Casimir bounds for Ni₆Mn₄ as a 10-site fragment of the kagome lattice

Sites 1…5, 7 are Ni²⁺ (s = 1); sites 6, 8, 9, 10 are Mn²⁺ (s = 5/2). H = Σ J Sᵢ·Sⱼ over 13 bonds (model values, cm⁻¹):
J = 8 on 1–2, 1–3, 2–3, 3–5, 3–6, 4–5, 4–7, 5–6, 5–7
J = 3 on 6–8, 9–10
J = 1 on 8–9, 8–10
Bound E₀, the lowest of its 944,784 energies, by splitting H into solvable pieces.

Bounds, including those in the coupled state's steps, are rounded outwards (lower ones down, upper ones up). Gaps, the slack and its shares come from the printed numbers.

If H is a sum of pieces, E₀ is at least the sum of their lowest eigenvalues. S(A) sums the spins on the sites A, so S(A)² = Σ s(s+1) + 2Σ Sᵢ·Sⱼ. Two such spins of sizes a and b, coupled to c (written a ⊗ b → c), have S(A)·S(B) = [c(c+1) − a(a+1) − b(b+1)]/2. Images are under the 16 symmetries generated by (9 10), (4 7), (1 2) and (1 4)(2 7)(3 5).

Minimizing each bond, E₀ ≥ −7×8×1×(1 + 1) − 2×8×1×(5/2 + 1) − 2×3×(5/2)×(5/2 + 1) − 2×(5/2)×(5/2 + 1) = −238. That would need S₈·S(6,9,10) = −3×8.75 = −26.25, below its minimum −21.25.

A star is a site with some of its neighbours. A linear program shares the couplings among stars:
  4 S₃·S(1,2,5,6) ≥ −4×1×(11/2 + 1) = −26; likewise S₅·S(3,4,6,7)
  3 S₆·S(3,5,8) ≥ −3×(5/2)×(9/2 + 1) = −41.25
  4 S₁·S(2,3) ≥ −4×1×(2 + 1) = −12; likewise S₂·S(1,3), S₄·S(5,7) and S₇·S(4,5)
  S₆·S(3,5) ≥ −2×(5/2 + 1) = −7
  S₉·S(8,10) ≥ −(5/2)×(5 + 1) = −15; likewise S₁₀·S(8,9)
  S₉·S₁₀ ≥ −(5/2)×(5/2 + 1) = −8.75
Pairs in several pieces get their full J: 2×4 = 8 on 1–2, 1–3, 3–5; 4 + 3 + 1 = 8 on 3–6; 3×1 = 3 on 9–10 (and pairs equivalent by symmetry). So E₀ ≥ −2×26 − 41.25 − 4×12 − 7 − 2×15 − 8.75 = −187. No weights do better: ⟨Sᵢ·Sⱼ⟩ = −2 on 1–2, 4–7; −1 on 1–3, 2–3, 3–5, 4–5, 5–7; −3.5 on 3–6, 5–6; −6.75 on 6–8; −6.25 on 8–9, 8–10; −8.75 on 9–10 obeys all such inequalities at this energy. But it makes S(8,9,10)² = 26.25 + 2×(−2×6.25 − 8.75) = −16.25, below its minimum 0.75.

Adding triangles:
  4 S(1,2,3)² ≥ 0; likewise S(4,5,7)²
  4 S(3,5,6)² ≥ 4×(1/2)×(3/2) = 3
  0.5 S(8,9,10)² ≥ 0.5×(1/2)×(3/2) = 0.375
  3 S₆·S₈ ≥ −3×(5/2)×(5/2 + 1) = −26.25
  2 S₉·S₁₀ ≥ −2×(5/2)×(5/2 + 1) = −17.5
Pairs in several pieces get their full J: 2 + 1 = 3 on 9–10 (and pairs equivalent by symmetry). Subtract the squares' s(s+1) terms, 32×2 + 5.5×8.75 = 112.125. So E₀ ≥ 3 + 0.375 − 26.25 − 17.5 − 112.125 = −152.5.

S(A)², S(B)² and S(A)·S(B) commute, so mixed pieces are solvable too, bonded or not:
  4.7 S(3,5)·S(1,2,4,6,7) + 4.4 S(3,5)² + 1.05 S(1,2,4,6,7)² is least at 2 ⊗ 7/2 → 3/2: 4.7×(−9) + 4.4×6 + 1.05×15.75 = 0.6375
  −4.4 S(1,2,3)·S(4,5,7) + 1.65 S(1,2,3)² + 1.65 S(4,5,7)² is least at 3 ⊗ 3 → 6: −4.4×9 + 1.65×12 + 1.65×12 = 0
  −1.8 S₆·S(1,2,4,7) + 1.15 S(1,2,4,7)² is least at 5/2 ⊗ 1 → 7/2: −1.8×2.5 + 1.15×2 = −2.2
  −0.3 S(1,2)·S(5,6) + 0.15 S(1,2)² + 0.15 S(5,6)² is least at 1 ⊗ 3/2 → 5/2: −0.3×1.5 + 0.15×2 + 0.15×3.75 = 0.4125 [2 images]
  3 S₆·S(3,5,8) + 0.8 S(3,5,8)² is least at 5/2 ⊗ 9/2 → 2: 3×(−13.75) + 0.8×24.75 = −21.45
  −1.6 S₈·S(3,5) + S(3,5)² is least at 5/2 ⊗ 2 → 9/2: −1.6×5 + 6 = −2
  S₈·S(9,10) + 1.5 S(9,10)² is least at 5/2 ⊗ 1 → 3/2: (−3.5) + 1.5×2 = −0.5
Pairs in several pieces get their full J: 3.3 + 2.3 + 2.1 + 0.3 = 8 on 1–2; 4.7 + 3.3 = 8 on 1–3; 2.3 + 2.1 − 4.4 = 0 on 1–4; 4.7 − 0.3 − 4.4 = 0 on 1–5; 2.1 − 0.3 − 1.8 = 0 on 1–6; 8.8 + 2 + 1.6 − 4.4 = 8 on 3–5; 4.7 + 3 + 0.3 = 8 on 3–6; 1.6 − 1.6 = 0 on 3–8 (and pairs equivalent by symmetry). Subtract the squares' s(s+1) terms, 32×2 + 5.15×8.75 = 109.0625. So E₀ ≥ 0.6375 − 2.2 + 2×0.4125 − 21.45 − 2 − 0.5 − 109.0625 = −133.75.

Any state's mean energy bounds E₀ from above. A collinear state with 2, 4, 6, 9 down frustrates 1–3, 3–5, 5–7, 8–10 and gives −2×20 − 2×18.75 − 4×8 − 6.25 + 6.25 + 3×8 = −85.5. In a coupled state Sᵢ acts as gᵢS(A) (projection theorem), with g = 1 at first. Joining A to B adds the energy K times the product S(A)·S(B), where K = Σ J gᵢgⱼ over the bonds between them:
  Align S(5,8) to 7/2: g = 2/7 for s = 1 and 5/7 for s = 5/2.
  S₁ with S₂, 1 ⊗ 1 → 1: product (2 − 2 − 2)/2 = −1, K = 8, energy −8; g scales by 1/2 and 1/2.
  S₉ with S₁₀, 5/2 ⊗ 5/2 → 0: product (0 − 8.75 − 8.75)/2 = −8.75, K = 3, energy −26.25.
  S(1,2) with S₆, 1 ⊗ 5/2 → 7/2: product (15.75 − 2 − 8.75)/2 = 2.5, K = 0, energy 0; g scales by (2 + 2.5)/15.75 = 2/7 and 5/7.
  S(1,2,6) with S₃, 7/2 ⊗ 1 → 5/2: product (8.75 − 15.75 − 2)/2 = −4.5, K = 2×8×(1/7) + 8×(5/7) = 8, energy −36; g scales by (15.75 − 4.5)/8.75 = 9/7 and −2/7.
  S(1,2,3,6) with S(5,8), 5/2 ⊗ 7/2 → 1: product (2 − 8.75 − 15.75)/2 = −11.25, K = 8×(−2/7)×(2/7) + 8×(2/7)×(45/49) + 3×(5/7)×(45/49) = 1171/343, energy < −38.407; g scales by (8.75 − 11.25)/2 = −5/4 and 9/4.
  S(1,2,3,5,6,8) with S₄, 1 ⊗ 1 → 1: product (2 − 2 − 2)/2 = −1, K = 8×(9/14) = 36/7, energy −36/7; g scales by 1/2 and 1/2.
  S(1…6,8) with S₇, 1 ⊗ 1 → 0: product (0 − 2 − 2)/2 = −2, K = 8×(1/2) + 8×(9/28) = 46/7, energy −92/7.
So E₀ ≤ −8 − 26.25 − 36 − 38.407 − 36/7 − 92/7 < −126.94, with S = 0.

method | certified E₀ | relative gap to −129.51
13 bonds | ≥ −238.00 | 84%
+ 36 stars | ≥ −187.00 | 44%
+ 4 triangles | ≥ −152.50 | 18%
8 pieces as above | ≥ −133.75 | 3.3%
best mixed pieces found (0.5 s) | ≥ −133.17 | 2.8%
SDP, ⟨O†O⟩ ≥ 0 for O linear in the spins (15 moments, <0.1 s) | ≥ −152.90 | 18%
SDP, O quadratic (216 moments, 0.2 s) | ≥ −131.22 | 1.3%
collinear | ≤ −85.50 | 34%
coupled | ≤ −126.94 | 2.0%
matrix-product state (9 multiplets kept, S = 0, 1 s) | ≤ −129.51 | 0

Uncertified ⟨Sᵢ·Sⱼ⟩, averaged over images, in the matrix-product state (coupled state in brackets): −1.00 (−1.00) on 1–2, −0.77 (−0.64) on 1–3, 0.64 (0.92) on 3–5, −2.78 (−3.08) on 3–6, −7.73 (−7.38) on 6–8, 0.00 (0.00) on 8–9, −8.75 (−8.75) on 9–10. The last split's slack, −129.51 + 133.75 = 4.24, divides among its pieces by how far their means in that state (from unrounded correlations) exceed their minima:
piece | mean | minimum | share with images
−4.4 S(1,2,3)·S(4,5,7) + 1.65 S(1,2,3)² + 1.65 S(4,5,7)² | 2.44 | 0 | 58%
4.7 S(3,5)·S(1,2,4,6,7) + 4.4 S(3,5)² + 1.05 S(1,2,4,6,7)² | 1.37 | 0.6375 | 17%
S₈·S(9,10) + 1.5 S(9,10)² | 0.00 | −0.5 | 12%
−0.3 S(1,2)·S(5,6) + 0.15 S(1,2)² + 0.15 S(5,6)² | 0.574 | 0.4125 | 8%
−1.8 S₆·S(1,2,4,7) + 1.15 S(1,2,4,7)² | −2.08 | −2.2 | 3%
3 S₆·S(3,5,8) + 0.8 S(3,5,8)² | −21.365 | −21.45 | 2%
−1.6 S₈·S(3,5) + S(3,5)² | −1.964 | −2 | 1%
Rounding makes the shares total 101%.